Two bosons in a harmonic trap with a barrier, in one dimension

Two bosons (ħ = m = 1) move in the continuum on the whole line, in the potential v(x) = 0.125x² + 3 exp(−(x − 1)²/0.25). They have the softened dipolar repulsion w(r) = 2/(r² + 1)^(3/2). E is the lowest level, and E′ the second level.

Bounds, including those on orbital energies and Onsager's cost, are rounded outwards (lower ones down, upper ones up). Tabulated gaps come from the printed numbers.

Cutting the line at ±8 with Neumann conditions can only lower E, and v ≥ 8.000 outside. With one or two particles out there, their repulsion dropped and the rest bounded as below, the energy is at least 0.472 + 8.000 = 8.472 or 2 × 8.000 = 16.000. So a lower bound for |x| < 8 holds on the whole line, up to 8.472.

Inside the cuts, orbitals 1 to 4 have energies of at least 0.472, 1.231, 1.348, 2.092. Dropping w gives E ≥ 2 × 0.472 = 0.944.

Onsager: w is positive definite, so the two particles with countercharges 0.5 and 0.4 at −1.5 and 0.25 have energy ≥ 0, self-terms included. In place of their repulsion, v gains 0.5w(|x + 1.5|) + 0.4w(|x − 0.25|), at a cost of ½(2 + 0.5² + 0.4²)w(0) + 0.2w(1.75) ≤ 2.459. The new levels inside the cuts give E ≥ 2 × 1.298 − 2.459 = 0.137, worse than dropping w.

A preliminary trial state gives E ≤ 1.77. Bazley's inequality w ≥ P[P(w + c)⁻¹P]⁻¹P − c holds for any projection P and shift c > 0. If P keeps the orbital products with energy under the cutoff 1.77 + c, all others stay at or above 1.77, and a finite matrix gives the bound. For the orbitals (1,1) alone, ⟨w⟩ ≈ 1.070 would become 1/0.6557 − 0.7 ≈ 0.825 at c = 0.7. The cutoff 2.47 keeps (1,1), (1,2), (1,3) and (2,2), where 1/(w + 0.7) ≈ [[0.656, 0.018, 0.089, −0.099], [0.018, 0.931, −0.290, 0.004], [0.089, −0.290, 1.051, −0.097], [−0.099, 0.004, −0.097, 1.023]]. From unrounded entries and orbital energies, H becomes [[1.811, −0.075, −0.140, 0.139], [−0.075, 2.183, 0.333, 0.019], [−0.140, 0.333, 2.184, 0.085], [0.139, 0.019, 0.085, 2.761]], which gives 1.733. The best trial state's main configurations in the first eight orbitals have these uncertified weights.
orbitals | energy | in that matrix's lowest state | in the best trial state
(1,1) | 2 × 0.472 = 0.944 | 0.7752 | 0.6184
(1,3) | 0.472 + 1.348 = 1.820 | 0.1767 | 0.2561
(1,2) | 0.472 + 1.231 = 1.703 | 0.0253 | 0.0587
(2,2) | 2 × 1.231 = 2.462 | 0.0228 | 0.0263
(1,4) | 0.472 + 2.092 = 2.564 | left out | 0.0178
(2,3) | 1.231 + 1.348 = 2.579 | left out | 0.0127
(3,3) | 2 × 1.348 = 2.696 | left out | 0.0038
all others | – | under 0.0005 | 0.0062

Rayleigh–Ritz with walls at ±8 gives upper bounds, and gaps are relative to w's effect, 0.817.
c | cutoff | Neumann states | lower | upper | gap | time
0.7 | 2.47 | 4 | 1.733 | 1.800 | 8.2% | 40 ms
2 | 3.77 | 12 | 1.7580 | 1.7680 | 1.2% | 40 ms
5 | 6.77 | 42 | 1.7612 | 1.7623 | 0.13% | 50 ms
10 | 11.77 | 136 | 1.761462 | 1.761549 | 0.011% | 80 ms
30 | 31.77 | 561 | 1.7614791 | 1.7614813 | 0.00027% | 0.48 s
At the fixed cutoff 11.77, c = 0.5 gives 1.760749, c = 5 gives 1.761389, c = 10 gives 1.761462 and c = 11 gives only the omitted states' 11.77 − 11 = 0.77. Altogether 1.7614791 ≤ E ≤ 1.7614813. Even without w, the enclosures of the orbital energies would leave a gap of 1.1×10⁻⁶.

The same method encloses the other states.
state | bound without w (inside the cuts) | main orbitals and weight | lower | upper | minus E
second level | 1.703 | (1,2), 47% | 1.8825639 | 1.8825659 | [0.1210826, 0.1210868]
third level | 1.820 | (1,3), 36% | 2.5323156 | 2.5323183 | [0.7708343, 0.7708392]

Other repulsions give:
w | E | E′ − E
0.2/(r² + 1)^(3/2) | [1.04911, 1.04912] | [0.69993, 0.69995]
0.5/(r² + 1)^(3/2) | [1.19892, 1.19893] | [0.58111, 0.58114]
1/(r² + 1)^(3/2) | [1.42529, 1.42531] | [0.38522, 0.38525]
3/(r² + 1)^(3/2) | [1.86059, 1.86060] | [0.21228, 0.21230]